A sum of squares for a Heisenberg magnet on a graph of six sites and ten bonds

Site i has spin sᵢ and spin vector Sᵢ (ħ = 1). Enclose the lowest eigenvalue E₀ of
  (a) H = 5S₁·S₂ + 5S₁·S₃ + 4S₂·S₃ + 4S₂·S₄ + 4S₂·S₅ + 4S₃·S₄ + 4S₃·S₅ + 4S₃·S₆ + 2S₄·S₆ + 2S₅·S₆, with all spins 1/2
  (b) H = 3S₁·S₂ + S₁·S₃ + S₂·S₃ + 3S₂·S₄ + 3S₂·S₅ + 2S₃·S₄ + 2S₃·S₅ + 3S₃·S₆ + 2S₄·S₆ + 2S₅·S₆, with all spins 1/2

Bounds are rounded outwards (lower ones down, upper ones up). Percentages come from the rounded numbers as printed.

(a) The aim is to write the energy as a constant plus squares A†A, whose means cannot be negative. Write [i j] for 4Sᵢ·Sⱼ. For spins ½, [i j]² = 3 − 2[i j] and [i j][j k] + [j k][i j] = 2[i k]. H is unchanged by the site permutation (4 5). Average the ground state over the group that this generates, and write ≃ between operators that then have equal means. Let K = 4H ≃ 5[1 2] + 5[1 3] + 4[2 3] + 8[2 4] + 8[3 4] + 4[3 6] + 4[4 6], and take
  A₁ = 5 + [1 2] + [2 4] + [2 5]
    A₁² = 34 + 8[1 2] + 8[2 4] + 8[2 5] + 2[1 4] + 2[1 5] + 2[4 5] ≃ 34 + 8[1 2] + 16[2 4] + 4[1 4] + 2[4 5]
  A₂ = 10 − 8[1 4] − 3[1 6] + 2[4 6]
    A₂² = 331 − 300[1 4] − 110[1 6] + 80[4 6]
  A₃ = 8 + 3[1 3] + 3[2 3] + 2[3 4] + 2[3 5] + 2[3 6]
    A₃² = 154 + 30[1 3] + 30[2 3] + 24[3 4] + 24[3 5] + 24[3 6] + 18[1 2] + 12[1 4] + 12[1 5] + 12[1 6] + 12[2 4] + 12[2 5] + 12[2 6] + 8[4 5] + 8[4 6] + 8[5 6] ≃ 154 + 30[1 3] + 30[2 3] + 48[3 4] + 24[3 6] + 18[1 2] + 24[1 4] + 12[1 6] + 24[2 4] + 12[2 6] + 8[4 5] + 16[4 6]
Let W = 15A₁² + A₂² + 10A₃², and compare it with the energy term by term:
operator | coefficient in W | in 60K
[1 2] | 15·8 + 10·18 = 300 | 300
[1 3] | 10·30 = 300 | 300
[2 3] | 10·30 = 300 | 240
[2 4] | 15·16 + 10·24 = 480 | 480
[3 4] | 10·48 = 480 | 480
[3 6] | 10·24 = 240 | 240
[4 6] | 80 + 10·16 = 240 | 240
[1 4] | 15·4 − 300 + 10·24 = 0 | 0
[4 5] | 15·2 + 10·8 = 110 | 0
[1 6] | −110 + 10·12 = 10 | 0
[2 6] | 10·12 = 120 | 0
1 | 15·34 + 331 + 10·154 = 2381 | 0
So 60K ≃ W − 2381 − 60[2 3] − 110[4 5] − 10[1 6] − 120[2 6]. As ⟨W⟩ ≥ 0 and each bracket is −3 or 1, 4E₀ ≥ (−2381 − 60 − 110 − 10 − 120)/60 = −2681/60 ≥ −44.6834.

For an upper bound, take 3a + 4b − 2c, where a = (1,2)(3,4)(5,6), b = (1,3)(2,5)(4,6), c = (1,6)(2,3)(4,5) are products of singlets (↑↓ − ↓↑)/√2. Between two of them, Sᵢ·Sⱼ is −3/4 or 3/4 times the overlap if their bonds link i to j in an odd or even number of steps, and otherwise 0. So
  ⟨a|H|a⟩ = (3/4)(−5 − 4 − 2) = −33/4
  ⟨a|b⟩ = 1/4, ⟨a|H|b⟩ = (3/16)(−5 − 5 + 4 − 4 − 4 − 4 − 4 + 4 − 2 − 2) = −33/8
  ⟨a|c⟩ = 1/4, ⟨a|H|c⟩ = (3/16)(−5 + 5 − 4 + 4 − 4 − 4 + 4 − 4 + 2 − 2) = −3/2
  ⟨b|H|b⟩ = (3/4)(−5 − 4 − 2) = −33/4
  ⟨b|c⟩ = 1/4, ⟨b|H|c⟩ = (3/16)(5 − 5 − 4 + 4 − 4 − 4 + 4 + 4 − 2 + 2) = 0
  ⟨c|H|c⟩ = (3/4)(−4) = −3
and ⟨H⟩ = [9·(−33/4) + 24·(−33/8) − 12·(−3/2) + 16·(−33/4) + 4·(−3)]/[9 + 24·(1/4) − 12·(1/4) + 16 − 16·(1/4) + 4] = −171/16 = −10.6875.

Hence −11.1709 ≤ E₀ ≤ −10.6875, a gap of 4.5% of the trial energy's depth below the spectrum's mean (at 0). Numerically (uncertified) E₀ ≈ −10.8174, so the lower bound has 73% of the slack.

(b) Average as before. Let K = 4H ≃ 3[1 2] + [1 3] + [2 3] + 6[2 4] + 4[3 4] + 3[3 6] + 4[4 6], and take
  A₁ = 9 + 4[1 2] + 10[2 3] + 5[2 4] + 5[2 5] + 9[2 6] − [3 6]
    A₁² = 825 + 40[1 2] − 38[2 3] + 40[2 4] + 40[2 5] − 20[2 6] + 160[3 6] + 80[1 3] + 40[1 4] + 40[1 5] + 72[1 6] − 8[1 2][3 6] + 100[3 4] + 100[3 5] + 50[4 5] + 90[4 6] − 10[2 4][3 6] + 90[5 6] − 10[2 5][3 6] ≃ 825 + 40[1 2] − 38[2 3] + 80[2 4] − 20[2 6] + 160[3 6] + 80[1 3] + 80[1 4] + 72[1 6] − 8[1 2][3 6] + 200[3 4] + 50[4 5] + 180[4 6] − 20[2 4][3 6]
  A₂ = 9 + 2[1 2] + [2 3] + 2[2 4] + 2[2 5]
    A₂² = 120 + 28[1 2] + 16[2 3] + 28[2 4] + 28[2 5] + 4[1 3] + 8[1 4] + 8[1 5] + 4[3 4] + 4[3 5] + 8[4 5] ≃ 120 + 28[1 2] + 16[2 3] + 56[2 4] + 4[1 3] + 16[1 4] + 8[3 4] + 8[4 5]
  A₃ = 9 + [2 4] + 2[3 4] + 2[3 6] + 3[4 6]
    A₃² = 135 + 16[2 4] + 40[3 4] + 40[3 6] + 44[4 6] + 4[2 3] + 4[2 4][3 6] + 6[2 6]
  A₄ = 5 − 5[1 4] − 5[1 5] − 4[1 6]
    A₄² = 223 − 100[1 4] − 100[1 5] − 72[1 6] + 50[4 5] + 40[4 6] + 40[5 6] ≃ 223 − 200[1 4] − 72[1 6] + 50[4 5] + 80[4 6]
Let W = A₁² + 10A₂² + 5A₃² + A₄²:
operator | in W | in 120K
[1 2] | 40 + 10·28 = 320 | 360
[1 3] | 80 + 10·4 = 120 | 120
[2 3] | −38 + 10·16 + 5·4 = 142 | 120
[2 4] | 80 + 10·56 + 5·16 = 720 | 720
[3 4] | 200 + 10·8 + 5·40 = 480 | 480
[3 6] | 160 + 5·40 = 360 | 360
[4 6] | 180 + 5·44 + 80 = 480 | 480
[2 6] | −20 + 5·6 = 10 | 0
[1 4] | 80 + 10·16 − 200 = 40 | 0
[1 6] | 72 − 72 = 0 | 0
[1 2][3 6] | −8 | 0
[4 5] | 50 + 10·8 + 50 = 180 | 0
[2 4][3 6] | −20 + 5·4 = 0 | 0
1 | 825 + 10·120 + 5·135 + 223 = 2923 | 0
So 120K ≃ W − 2923 + 40[1 2] − 22[2 3] − 10[2 6] − 40[1 4] + 8[1 2][3 6] − 180[4 5]. Thus 4E₀ ≥ (−2923 − 120 − 22 − 10 − 40 − 24 − 180)/120 = −3319/120 ≥ −27.6584.

For an upper bound, take 2a + 2b − c, where a = (1,2)(3,4)(5,6), b = (1,3)(2,5)(4,6), c = (1,6)(2,3)(4,5). So
  ⟨a|H|a⟩ = (3/4)(−3 − 2 − 2) = −21/4
  ⟨a|b⟩ = 1/4, ⟨a|H|b⟩ = (3/16)(−3 − 1 + 1 − 3 − 3 − 2 − 2 + 3 − 2 − 2) = −21/8
  ⟨a|c⟩ = 1/4, ⟨a|H|c⟩ = (3/16)(−3 + 1 − 1 + 3 − 3 − 2 + 2 − 3 + 2 − 2) = −9/8
  ⟨b|H|b⟩ = (3/4)(−1 − 3 − 2) = −9/2
  ⟨b|c⟩ = 1/4, ⟨b|H|c⟩ = (3/16)(3 − 1 − 1 + 3 − 3 − 2 + 2 + 3 − 2 + 2) = 3/4
  ⟨c|H|c⟩ = (3/4)(−1) = −3/4
and ⟨H⟩ = [4·(−21/4) + 8·(−21/8) − 4·(−9/8) + 4·(−9/2) − 4·(3/4) − 3/4]/[4 + 8·(1/4) − 4·(1/4) + 4 − 4·(1/4) + 1] = −79/12 ≤ −6.5833.

Hence −6.9146 ≤ E₀ ≤ −6.5833, a gap of 5.0% of the trial energy's depth below the spectrum's mean (at 0). Numerically E₀ ≈ −6.6490, so the lower bound has 80% of the slack.